H at the focus of a paraboloid and in an electric field of 0.008, m = 1: a lower bound from the local energy, built term by term

An electron moves at distance r from a nucleus of charge 1 fixed at the origin. An electric field of 0.008 is parallel to z. A hard wall confines it to r − z ≤ 2. E is the lowest level with angular momentum 1 about the z axis. In atomic units
  H = −∇²/2 + V, with V = z/125 − 1/r.
A large variational calculation gives E ≈ 0.177964 (computed). The task is to prove a lower bound without a basis set.

The configurations are |z| ≤ r with r − z ≤ 2. The lowest state is unique and has no nodes beyond those that its symmetry forces, so it is χ times a function of r and z, where χ = x + iy. As ∇²χ = 0, ∇²(χf) = χΔf, where Δf = ∇²f + 2∇χ·∇f/χ. Then
  |∇r|² = 1, |∇z|² = 1, ∇r·∇z = z/r, Δr = 4/r, Δz = 0.

The local energy of φ = χ exp(−S) is
  W = Hφ/φ = V + ΔS/2 − |∇S|²/2.
For any state ψ of this form, integration by parts gives ⟨ψ|H − W|ψ⟩ = ∫|∇ψ − ψ∇φ/φ|²/2 ≥ 0, so E ≥ inf W (Barta's inequality). Here S must be finite inside the region. It may have cusps, but no kink across a surface, which would add a delta function to W. W is concave in the coefficients of S, so optimizing them is a convex problem with one constraint for each configuration, and only a few constraints are active. Adding a multiple of f to S changes W at the rate Δf/2 − ∇S·∇f. It can raise the best bound by at most its coefficient times the sum of these rates, weighted by the active constraints' Lagrange multipliers. Limits are for ε → 0⁺. Where W diverges, the constraint is that its leading coefficient is not negative, and the rates are those of that coefficient. The rates use the printed coefficients. Multipliers and optimized values are only computed. The multipliers add up to 1, apart from those where W diverges, and negligible ones are left out. “Proved” means that W ≥ the bound, with its denominators cleared, was verified rigorously for all configurations by Bernstein subdivision. Proved bounds are rounded down, and the gaps and their percentages come from the bounds and E as printed.

Start with S = αr + βz + γ ln(2 − r + z), for which
  W = (2α − 1)/r + z/125 − 2γ/(r(2 − r + z)) − γ/(2 − r + z)² + γz/(r(2 − r + z)²) − (α − γ/(2 − r + z))²/2 − (β + γ/(2 − r + z))²/2 − z(α − γ/(2 − r + z))(β + γ/(2 − r + z))/r.
With γ = −1, β = −0.36 and α = 0.46, E ≥ 0.159 is proved, which leaves a gap of 0.019 to the computed E.
At the optimum, the active constraints are:
  (1) r = 10.4, z = 9.6 (at 23° to +z): multiplier 1
  (2) r = 1, z = 2ε − 1 (at the wall, along −z): ε²W → −γ²/2 − γ/2, multiplier 0.11

Each new term comes from a scan of simple ones, with constants sized from the variational wave function. Every candidate in turn is added, with all the coefficients roughly optimized, and one is picked by how much of the gap it closes, with a penalty for a long Δf. The other candidates shown are sampled afterwards, favouring those that gain, but leaving out any that beat it or nearly tie. Pairs of the candidates shown are tried too, though some may be skipped. A pair is kept only if it looks clearly better than those tried that include the term picked and have no tiny coefficient. The search also tries dropping a term that it added earlier, or changing any constant in it. These tries are reported only when they are adopted.

Round 1. About 45 candidates are tried for a term δf, including these:
  f = z³/r², Δf = 6z/r² − 14z³/r⁴.
  f = z/(30 + r), Δf = 2z/(30 + r)³ − 6z/(r(30 + r)²).
  f = 1/(50 + r + z), Δf = −200/(r(50 + r + z)³).
  f = 1/(2 + r − z), Δf = −8/(r(2 + r − z)³).
  f = z/(500 + r²), Δf = 8r²z/(500 + r²)³ − 14z/(500 + r²)².
  f = z/(30 + r)², Δf = 6z/(30 + r)⁴ − 12z/(r(30 + r)³).
  f = z²/(5 + r)², Δf = 2/(5 + r)² − 16z²/(r(5 + r)³) + 6z²/(5 + r)⁴.
With all the coefficients optimized again:
  f | rates at (1), (2) | weighted sum | best δ | bound
  z³/r² | 0.037, 0 | 0.037 | 0.052 | 0.1608
  z/(30 + r) | −0.00044, 0 | −0.00044 | −33 | 0.1724
  1/(50 + r + z) | 0.000011, 0 | 0.000011 | 1400 | 0.1736
  1/(2 + r − z) | 0.0069, 0 | 0.0069 | 0.32 | 0.1609
  z/(500 + r²) | −0.000061, 0 | −0.000061 | −230 | 0.1719
  z/(30 + r)² | −0.000018, 0 | −0.000018 | −720 | 0.1703
  z²/(5 + r)² | −0.00064, 0 | −0.00064 | −7.7 | 0.1633
Keep 1/(50 + r + z), so that S = αr + βz + γ ln(2 − r + z) + δ/(50 + r + z).
With δ = 1400, γ = −1, β = −0.09 and α = 0.724, E ≥ 0.1735 is proved, which leaves a gap of 0.0045.
At the optimum, the active constraints are:
  (1) r = 13.4, z = 12.6 (at 20° to +z): multiplier 0.79
  (2) r = 6.1, z = 5.3 (at 30° to +z): multiplier 0.21
  (3) r = 1, z = 2ε − 1 (at the wall, along −z): ε²W → −γ²/2 − γ/2, multiplier 0.1

Round 2. About 45 candidates are tried for a term ηf, including these:
  f = (r − z)³, Δf = 24r + 24z²/r − 48z.
  f = ln(200 + r²), Δf = 10/(200 + r²) − 4r²/(200 + r²)².
  f = (r − z)⁴, Δf = 40(r − z)³/r.
Two more from the sample are left out, because their weighted sums of rates are unreliable.
With all the coefficients optimized again:
  f | rates at (1), (2), (3) | weighted sum | best η | bound
  (r − z)³ | 0.29, 0.63, 0 | 0.36 | 0.010 | 0.1766
  ln(200 + r²) | −0.00477, 0.0166, 0 | −0.00028 | −0.70 | 0.1738
  (r − z)⁴ | 0.46, 1.0, 0 | 0.57 | 0.0042 | 0.1754
Keep (r − z)³, so that S = αr + βz + γ ln(2 − r + z) + δ/(50 + r + z) + η(r − z)³.
With η = 0.01, δ = 1400, γ = −0.99, β = −0.1 and α = 0.726, E ≥ 0.17649 is proved, which leaves a gap of 0.0015.
At the optimum, the active constraints are:
  (1) r = 13.33, z = 12.67 (at 18° to +z): multiplier 0.78
  (2) r = 6.33, z = 5.67 (at 26° to +z): multiplier 0.19
  (3) r = 6.84, z = 5.16 (at 41° to +z): multiplier 0.03

Round 3. About 40 candidates are tried for a term ζf, including these:
  f = 1/(0.5 + r − z), Δf = −16/(r(1 + 2r − 2z)³).
  f = z/(30 + r)².
  f = ln(2 + r − z), Δf = 4/(r(2 + r − z)) − 2/(2 + r − z)² + 2z/(r(2 + r − z)²).
  f = ln(5 + r² − z²), Δf = 8/(5 + r² − z²) − 4r²/(5 + r² − z²)² + 4z²/(5 + r² − z²)².
  f = 1/(2 + r − z).
With all the coefficients optimized again:
  f | rates at (1), (2), (3) | weighted sum | best ζ | bound
  1/(0.5 + r − z) | 0.038, 0.079, 0.36 | 0.055 | 0.0070 | 0.17694
  z/(30 + r)² | −0.000041, 0.000069, 0.00080 | 0.0000051 | no gain (meaning under about 1% of what is left to gain)
  ln(2 + r − z) | 0.0060, 0.013, −0.42 | −0.0055 | −0.19 | 0.17738
  ln(5 + r² − z²) | −0.033, −0.00099, −0.73 | −0.048 | −0.0051 | 0.17680
  1/(2 + r − z) | 0.00036, 0.00076, 0.12 | 0.0040 | 0.21 | 0.17731
Keep ln(2 + r − z), so that S = αr + βz + γ ln(2 − r + z) + δ/(50 + r + z) + η(r − z)³ + ζ ln(2 + r − z).
With ζ = −0.19, η = 0.0057, δ = 1410, γ = −0.9989, β = −0.1686 and α = 0.7964, E ≥ 0.17736 is proved, which leaves a gap of 0.00060.
At the optimum, the active constraints are:
  (1) r = 13.38, z = 12.62 (at 19° to +z): multiplier 0.597
  (2) r = 13.3, z = 13.3 (along +z): multiplier 0.19
  (3) r = 6.38, z = 5.62 (at 28° to +z): multiplier 0.18
  (4) r = 6.84, z = 5.16 (at 41° to +z): multiplier 0.03
  (5) r = 6, z = 6 (along +z): multiplier 0.003
Constraint (2) lies on r = ℓ, z = ℓ for some ℓ, where
  W = (2α − γ + ζ − 1)/ℓ + ℓ/125 − 2δ/(ℓ(50 + 2ℓ)²) + 4δ/(50 + 2ℓ)³ − (α + β − 2δ/(50 + 2ℓ)²)²/2.

Round 4. About 40 candidates are tried for a term κf, including these:
  f = z²/(10 + r)², Δf = 2/(10 + r)² − 16z²/(r(10 + r)³) + 6z²/(10 + r)⁴.
  f = z³/(10 + r)³, Δf = 6z/(10 + r)³ − 30z³/(r(10 + r)⁴) + 12z³/(10 + r)⁵.
  f = 1/(0.5 + r − z).
  f = ln(200 + z²), Δf = 2/(200 + z²) − 4z²/(200 + z²)².
  f = 1/(20 + r + z), Δf = −80/(r(20 + r + z)³).
  f = ln(0.2 + r − z), Δf = 4/(r(0.2 + r − z)) − 2/(0.2 + r − z)² + 2z/(r(0.2 + r − z)²).
  f = z/(200 + r²), Δf = 8r²z/(200 + r²)³ − 14z/(200 + r²)².
With all the coefficients optimized again:
  f | rates at (1), (2), (3), (4), (5) | weighted sum | best κ | bound
  z²/(10 + r)² | −0.0019, −0.0079, 0.0070, 0.042, −0.0031 | −0.00012 | no gain
  z³/(10 + r)³ | −0.0012, −0.0064, 0.0046, 0.021, −0.00087 | −0.00048 | no gain
  1/(0.5 + r − z) | 0.051, −0.60, 0.11, 0.36, −1.3 | −0.057 | −0.0018 | 0.17744
  ln(200 + z²) | −0.00431, −0.0102, 0.0151, 0.0479, 0.00832 | −0.00033 | no gain
  1/(20 + r + z) | 0.000097, 0.00011, −0.00039, −0.00036, −0.00041 | −0.0000034 | −40 | 0.17746
  ln(0.2 + r − z) | −0.051, 0.75, −0.11, −0.85, 1.7 | 0.072 | 0.0019 | 0.17744
  z/(200 + r²) | −0.00014, −0.00050, 0.00047, 0.0043, −0.00038 | 0.000034 | 5.8 | 0.17744
Some of their pairs, including the one that looked best, as κf + νg:
  f | g | best κ, ν | bound
  z²/(10 + r)² | z/(200 + r²) | 0.21, 7.3 | 0.17749
  z³/(10 + r)³ | ln(200 + z²) | 0.39, −0.70 | 0.17752
  ln(200 + z²) | z/(200 + r²) | 0.091, 6.7 | 0.17745
  1/(20 + r + z) | z/(200 + r²) | −32, 1.8 | 0.17747
Keep z³/(10 + r)³ and ln(200 + z²), so that S = αr + βz + γ ln(2 − r + z) + δ/(50 + r + z) + η(r − z)³ + ζ ln(2 + r − z) + κz³/(10 + r)³ + ν ln(200 + z²).
With ν = −0.7, κ = 0.4, ζ = −0.18, η = 0.0054, δ = 1480, γ = −0.9997, β = −0.1176 and α = 0.8145, E ≥ 0.17749 is proved, which leaves a gap of 0.00047.
At the optimum, the active constraints are:
  (1) r = 14.41, z = 13.59 (at 19° to +z): multiplier 0.38
  (2) r = 7.36, z = 6.64 (at 26° to +z): multiplier 0.35
  (3) r = 15, z = 15 (along +z): multiplier 0.22
  (4) r = 12.84, z = 11.16 (at 30° to +z): multiplier 0.05

Round 5. About 20 candidates are tried for a term τf, including these:
  f = ln(0.2 + r − z).
  f = r² − z², Δf = 8.
  f = 1/(0.5 + r − z).
  f = z³/(30 + r)³, Δf = 6z/(30 + r)³ − 30z³/(r(30 + r)⁴) + 12z³/(30 + r)⁵.
  f = z²/(5 + r)².
With all the coefficients optimized again:
  f | rates at (1), (2), (3), (4) | weighted sum | best τ | bound
  ln(0.2 + r − z) | −0.061, −0.076, 0.67, −0.46 | 0.075 | 0.0015 | 0.17757
  r² − z² | −0.32, 0.79, 4, −19 | 0.085 | 0.0011 | 0.17760
  1/(0.5 + r − z) | 0.053, 0.083, −0.53, 0.19 | −0.058 | −0.0014 | 0.17757
  z³/(30 + r)³ | −0.000236, 0.000565, −0.00117, 0.00245 | −0.000027 | −8.2 | 0.17771
  z²/(5 + r)² | −0.0021, 0.0047, −0.012, 0.044 | 0.00041 | 0.34 | 0.17758
Keep z³/(30 + r)³, so that S = αr + βz + γ ln(2 − r + z) + δ/(50 + r + z) + η(r − z)³ + ζ ln(2 + r − z) + κz³/(10 + r)³ + ν ln(200 + z²) + τz³/(30 + r)³.
With τ = −8, ν = −1.7, κ = 2.87, ζ = −0.13, η = 0.0054, δ = 1690, γ = −0.999, β = −0.0375 and α = 0.8686, E ≥ 0.17769 is proved, which leaves a gap of 0.00027.

In all, S = 0.8686r − 0.0375z − 0.999 ln(2 − r + z) + 1690/(50 + r + z) + 0.0054(r − z)³ − 0.13 ln(2 + r − z) + 2.87z³/(10 + r)³ − 1.7 ln(200 + z²) − 8z³/(30 + r)³
gives E ≥ 0.17769. The gap is 1.4% of the first one. Optimized, all the terms give 0.17771, and leaving out one that was added earlier would give:
  without 1/(50 + r + z): 0.1752
  without (r − z)³: 0.17643
  without ln(2 + r − z): 0.17723
  without z³/(10 + r)³: 0.17747
  without ln(200 + z²): 0.17739